Adsorbed layer on the honeycomb lattice, with V₁, V₃ and V₄

The infinite honeycomb lattice consists of the integer points (x, y) with x − y not divisible by 3, with metric R² = x² + xy + y². Each site has an occupation n = 0 or 1, and H = Σ V nᵢnⱼ, counting each pair once, with couplings labelled by symmetry class. The particles model adatoms on the threefold hollows of a close-packed layer, ignoring any lower symmetry of the substrate.

class | R² | example | pairs per site
1 | 1 | (1,0) to (0,1) | 3/2
3 | 4 | (−1,0) to (1,0) | 3/2
4 | 7 | (−2,0) to (0,1) | 3

Bound the least energy per site E₀ at each coverage θ from 0 to 1/2, for (V₁, V₃, V₄) = (20, −10, 7) and (−5, 1, 1).

With spatial averages θ = ⟨n⟩ and P = ⟨nᵢnⱼ⟩, the energy per site is E = (3/2)V₁P₁ + (3/2)V₃P₃ + 3V₄P₄. An inequality that holds in every state of a small cluster can be averaged over all the cluster's symmetry images. That makes it a linear constraint on these moments in any configuration, periodic or not. Below, a, b, c, … are the values on a cluster's sites, in order, and brackets give the classes of their pairs. Coexisting domains of two structures attain the chord between their points (θ, E). Kanamori's method proves a chord to be E₀ by writing E minus the chord as a sum of nonnegative terms.

For (20, −10, 7), E = 30P₁ − 15P₃ + 21P₄. A search of periodic cells suggests these structures, with moments (θ, P₁, P₃, P₄):
I: the empty lattice; (0, 0, 0, 0); E = 0
II: particles only at (0,1), (2,1), with periods (2,2), (−2,4) (8-site 2×2 cell); (1/4, 0, 1/4, 0); E = −15/4
III: particles only where x − y ≡ 1 mod 3 (2-site cell); (1/2, 0, 0, 0); E = 0

On the pair a (−1,0), b (1,0) [in class 3], L₁ = ⟨b(1−a)⟩ = θ − P₃ ≥ 0.
Chord I–II is exact, as E + 15θ = 15L₁ + 30P₁ + 21P₄ ≥ 0.
On the 5-site cluster a (1,0), b (2,0), c (−1,1), d (0,1), e (0,2), add these lines, whose means follow the arrows:
  2e − (a + b + c + d) → −2θ
  ab + ad + cd → 3P₁
  −2be → −2P₃
  3bc → 3P₄
  ac + bd − 2ce → 0, in a further class 2, with R² = 3
Over 2⁵ states the least sum is −1, so L₂ = 1 − 2θ + 3P₁ − 2P₃ + 3P₄ ≥ 0.
On the sites of L₂, add:
  b − (a + c + d) → −2θ
  2de + ab + ad + cd → 5P₁
  −2be → −2P₃
  bc → P₄
  ac − bd → 0, in class 2
Over 2⁵ states the least sum is −1, so L₃ = 1 − 2θ + 5P₁ − 2P₃ + P₄ ≥ 0.
Chord II–III is exact, as E − (15θ − 15/2) = (27/4)L₂ + (3/4)L₃ + 6P₁ ≥ 0.

So at chemical potential μ the ground state has θ = 1/4 for −15 < μ < 15. A linear program at fixed θ also bounds E₀, starting from the range that the one-site moment leaves each term alone (Fréchet's inequalities). The table gives its bound at the θ of II and III as larger clusters are admitted, and the worst gap there, relative to the 9 by which III beats a random arrangement with the same θ, which has E = 9.

θ | 1/4 | 1/2 | gap
each term alone (Fréchet) | −15/4 | −15/2 | 83%
plus L on ≤ 5 sites | −15/4 | 0 | 0

For (−5, 1, 1), E = −(15/2)P₁ + (3/2)P₃ + 3P₄. The candidates are:
I: θ = 0, E = 0
IV: particles only at (0,−1), (1,−1), (−1,0), (1,0), (−1,1), (0,1), with periods (3,3), (−3,6) (18-site 3×3 cell); (1/3, 2/9, 1/9, 0); E = −3/2
V: vacancies only at (0,−1), (1,−1), (−1,0), (1,0), (−1,1), (0,1), with periods (3,3), (−3,6) (18-site 3×3 cell); (2/3, 5/9, 4/9, 1/3); E = −5/2

On a (0,−1), b (1,0), c (2,0), d (0,1) [bc, bd in class 1; ab, cd in 2; ad in 3; ac in 4], the integer N = a−b+c+d has ⟨N⟩ = 2θ and ⟨N²⟩ = 4θ − 4P₁ + 2P₃ + 2P₄, so N(N−1) ≥ 0 gives L₄ = θ − 2P₁ + P₃ + P₄ ≥ 0.
On the parallelogram a (2,0), b (1,0), c (0,1), d (−1,1) [ab, bc, cd in 1; da in 4], one of a = b, b = c, c = d, d ≠ a must fail. Their failure rates obey 3(2θ − 2P₁) + (1 − 2θ + 2P₄) ≥ 1, or L₅ = 2θ − 3P₁ + P₄ ≥ 0.
Chord I–IV is exact, as E + (9/2)θ = (3/2)L₄ + (3/2)L₅ ≥ 0.
On (1,0), (2,0), (0,1) [ab, ac in 1; bc in 2], (b+c−a)(b+c−a−1) ≥ 0 gives θ − 2P₁ + P₂ ≥ 0. On (0,1), (3,1), (0,4) [all pairs in a further class 5, with R² = 9], (a+b+c−1)(a+b+c−2) ≥ 0 gives 1 − 3θ + 3P₅ ≥ 0. On a (1,0), b (0,1), c (2,1), d (3,1), e (0,2) [ab, be, cd in 1; ac, ae, ce in 2; bc in 3; ad, de in 4; bd in 5], N = a−b−c+d+e has ⟨N⟩ = θ and ⟨N²⟩ = 5θ − 6P₁ + 2P₃ + 4P₄ − 2P₂ − 2P₅, so N(N−1) ≥ 0 gives 2θ − 3P₁ + P₃ + 2P₄ − P₂ − P₅ ≥ 0. Adding these three with weights 3, 1 and 3 cancels P₂ and P₅ and leaves L₆ = 1 + 6θ − 15P₁ + 3P₃ + 6P₄ ≥ 0.
Chord IV–V is exact, as E − (−3θ − 1/2) = (1/2)L₆ ≥ 0.
So θ = 1/3 for −9/2 < μ < −3.

The searches whose results were kept took 0.3 s, with candidate clusters and inequalities already listed.